Ising model on the lattice of A15 chains, with J₁, J₂ and J₄

The infinite lattice of A15 chains has sites (0,2,−1), (2,−1,0), (2,1,0), (0,2,1), (−1,0,2), (1,0,2), repeated with periods (4,0,0), (0,4,0) and (0,0,4), with metric R² = x² + y² + z². Each site has a spin σ = ±1, and H = Σ J σᵢσⱼ, counting each pair once, with couplings labelled by symmetry class.

class | R² | example | pairs per site
1 | 4 | (2,−1,0) to (2,1,0) | 1
2 | 6 | (2,1,0) to (0,2,1) | 4
4 | 16 | (−2,1,0) to (2,1,0), no site at its midpoint | 2

Bound the ground-state energy per site, E₀, for (J₁, J₂, J₄) = (5, 4, 1), (12, 9, −2), (−5, 3, 1) and (3, 2, −1).

With spatial averages C = ⟨σᵢσⱼ⟩, the energy per site is E = J₁C₁ + 4J₂C₂ + 2J₄C₄. An inequality that holds in every state of a small cluster can be averaged over all the cluster's symmetry images. That makes it a linear constraint on these moments in any configuration, periodic or not. Below, a, b, c, … are the values on a cluster's sites, in order, and brackets give the classes of their pairs. Each step adds a constraint that the last optimum violates, and minimizes E again. The steps were picked from a wider search, with the final certificate known.

For (5, 4, 1), E = 5C₁ + 16C₂ + 2C₄. Term by term, E ≥ −23 at the moments (C₁, C₂, C₄) = (−1, −1, −1).
On the equilateral triangle a (2,1,0), b (0,2,1), c (1,0,2) [all pairs in class 2], ⟨(a+b+c)²⟩ = 3 + 6C₂ ≥ 1, as the sum is odd, so L₁ = 1 + 3C₂ ≥ 0. It was −2 at the last optimum; now linear programming gives E ≥ −37/3 at (−1, −1/3, −1).
On the triangle a (2,−1,0), b (2,1,0), c (1,0,2) [ab in class 1; ac, bc in 2], (a+b+c)² ≥ 1 gives L₂ = 1 + C₁ + 2C₂ ≥ 0. It was −2/3; now E ≥ −9 at (−1/3, −1/3, −1).
On (−2,1,0), (2,1,0), (0,2,1) [ac, bc in 2; ab in 4], (a+b+c)² ≥ 1 gives L₃ = 1 + 2C₂ + C₄ ≥ 0. It was −2/3; now E ≥ −23/3 at (−1/3, −1/3, −1/3).
The certificate is E + 23/3 = (2/3)L₁ + 5L₂ + 2L₃, in which no term is negative. From above, a search of periodic cells suggests σ = −1 only where 2x + y + z ≡ 0, 1, 3 mod 8 (12-site cell). Per cell 8 of 12, 32 of 48 and 16 of 24 pairs are antiparallel, which matches the optimum, so E₀ = −23/3.
Relative to the ordering energy (a uniformly random configuration’s energy minus this one’s), 23/3, the gap went 200%, 61%, 17%, 0, and dropping one constraint reopens it to 17% (L₁), 43% (L₂) or 17% (L₃). For general couplings the multipliers are (4J₂ − 2J₁ − 4J₄)/3 on L₁, J₁ on L₂ and 2J₄ on L₃. Varying J₄ alone, the proof holds for 0 ≤ J₄ ≤ 3/2. Below 0 the structure is beaten by σ = −1 only at (3,0,−2), (0,2,−1), (2,−1,0), (0,2,1), (3,0,2), (2,1,4), with periods (4,0,0), (0,4,4), (0,4,−4) (12-site cell), with moments (−1/3, −1/3, 1/3). Above 3/2 it is beaten by σ = −1 only at (−1,0,−2), (3,0,−2), (0,−2,−1), (2,−1,0), (−2,1,0), (2,3,0), (0,2,1), (1,0,2), (5,0,2), (0,−2,3), (2,1,4), (0,2,5), with periods (4,4,4), (4,−4,4), (−4,4,4) (24-site cell), with moments (−1, 0, −1).

For (12, 9, −2), E = 12C₁ + 36C₂ − 4C₄. With L₁ to L₃, E ≥ −20 at (−1/3, −1/3, 1).
On (−2,1,0), (2,1,0), (1,0,2) [bc in 2; ac in a further class 3, with R² = 14; ab in 4], (b+c−a)² ≥ 1 gives 1 + C₂ − C₄ − C₃ ≥ 0. On a (2,−1,0), b (2,1,0), c (0,2,1), d (1,0,2), e (3,0,2) [ab, de in 1; ad, ae, bc, bd, be, cd in 2; ac, ce in 3], ⟨(a+b+c+d+e)²⟩ = 5 + 4C₁ + 12C₂ + 4C₃ ≥ 1, so 1 + C₁ + 3C₂ + C₃ ≥ 0. Adding these two cancels C₃ and leaves L₄ = 2 + C₁ + 4C₂ − C₄ ≥ 0. It was −2/3; now E ≥ −52/3 at (−1/3, −1/3, 1/3).
The certificate is E + 52/3 = (4/3)L₁ + 8L₂ + 4L₄. Take σ = −1 only at (3,0,−2), (0,2,−1), (2,−1,0), (0,2,1), (3,0,2), (2,1,4), with periods (4,0,0), (0,4,4), (0,4,−4) (12-site cell). Per cell 8 of 12, 32 of 48 and 8 of 24 pairs are antiparallel, which matches the optimum, so E₀ = −52/3.
Relative to the ordering energy, 52/3, the gap went 15%, 0, and dropping one constraint reopens it to 3.8% (L₁), 31% (L₂) or 15% (L₄). The simpler choice of σ = −1 only where x + y − z ≡ 3 mod 4 (6-site cell) has moments (−1, 0, 1), so the certificate's nonzero term is L₁ = 1, and it lies (4/3)·1 = 4/3 above the lower bound.

For (−5, 3, 1), E = −5C₁ + 12C₂ + 2C₄. With L₁ to L₄, E ≥ −29/3 at (1, −1/3, −1/3).
On (2,−1,0), (2,1,0), (0,2,1) [ab in 1; bc in 2; ac in 3], (b+c−a)² ≥ 1 gives 1 − C₁ + C₂ − C₃ ≥ 0. On a (−2,1,0), b (2,1,0), c (0,−2,1), d (0,2,1), e (1,0,2) [ad, bd, be, ce, de in 2; ac, ae, bc in 3; ab, cd in 4], ⟨(a+b+c+d+e)²⟩ = 5 + 10C₂ + 4C₄ + 6C₃ ≥ 1, so 2 + 5C₂ + 2C₄ + 3C₃ ≥ 0. Adding these two with weights 3 and 1 cancels C₃ and leaves L₅ = 5 − 3C₁ + 8C₂ + 2C₄ ≥ 0. It was −4/3; now E ≥ −25/3 at (1, −1/3, 1/3).
The certificate is E + 25/3 = (4/3)L₁ + L₅ + 2(1 − C₁). Take σ = −1 only at (0,2,−1), (0,−2,1), (0,2,1), (1,0,2), (3,0,2), (0,2,3), with periods (4,0,0), (0,4,4), (0,4,−4) (12-site cell). Per cell 0 of 12, 32 of 48 and 8 of 24 pairs are antiparallel, which matches the optimum, so E₀ = −25/3.
Relative to the ordering energy, 25/3, the gap went 16%, 0, and dropping one constraint reopens it to 8.0% (L₁) or 16% (L₅). As C₄ = 1/3 − (4/3)L₁ + (1/2)L₅ − (3/2)(1 − C₁), any configuration within ε of E₀ has 1/3 − ε ≤ C₄ ≤ 1/3 + (1/2)ε.

For (3, 2, −1), E = 3C₁ + 8C₂ − 2C₄. With L₁ to L₅, E ≥ −5 at (−1, 0, 1).
The certificate is E + 5 = 2L₂ + L₄ + (1 − C₄). Take σ = −1 only where x + y − z ≡ 3 mod 4 (6-site cell). Per cell 6 of 6, 12 of 24 and 0 of 12 pairs are antiparallel, which matches the optimum, so E₀ = −5.
Relative to the ordering energy, 5, dropping one constraint reopens the gap to 13% (L₄). Dropping just L₂ costs nothing. For general couplings the multipliers are 2J₁ − 2J₂ on L₂, 2J₂ − J₁ on L₄ and J₁ − 2J₂ − 2J₄ on (1 − C₄). Varying J₂ alone, the proof holds for 3/2 ≤ J₂ ≤ 5/2. Above 5/2 the structure is beaten by σ = −1 only at (3,0,−2), (0,2,−1), (2,−1,0), (0,2,1), (3,0,2), (2,1,4), with periods (4,0,0), (0,4,4), (0,4,−4) (12-site cell), with moments (−1/3, −1/3, 1/3).

The searches whose results were kept took 0.8 s.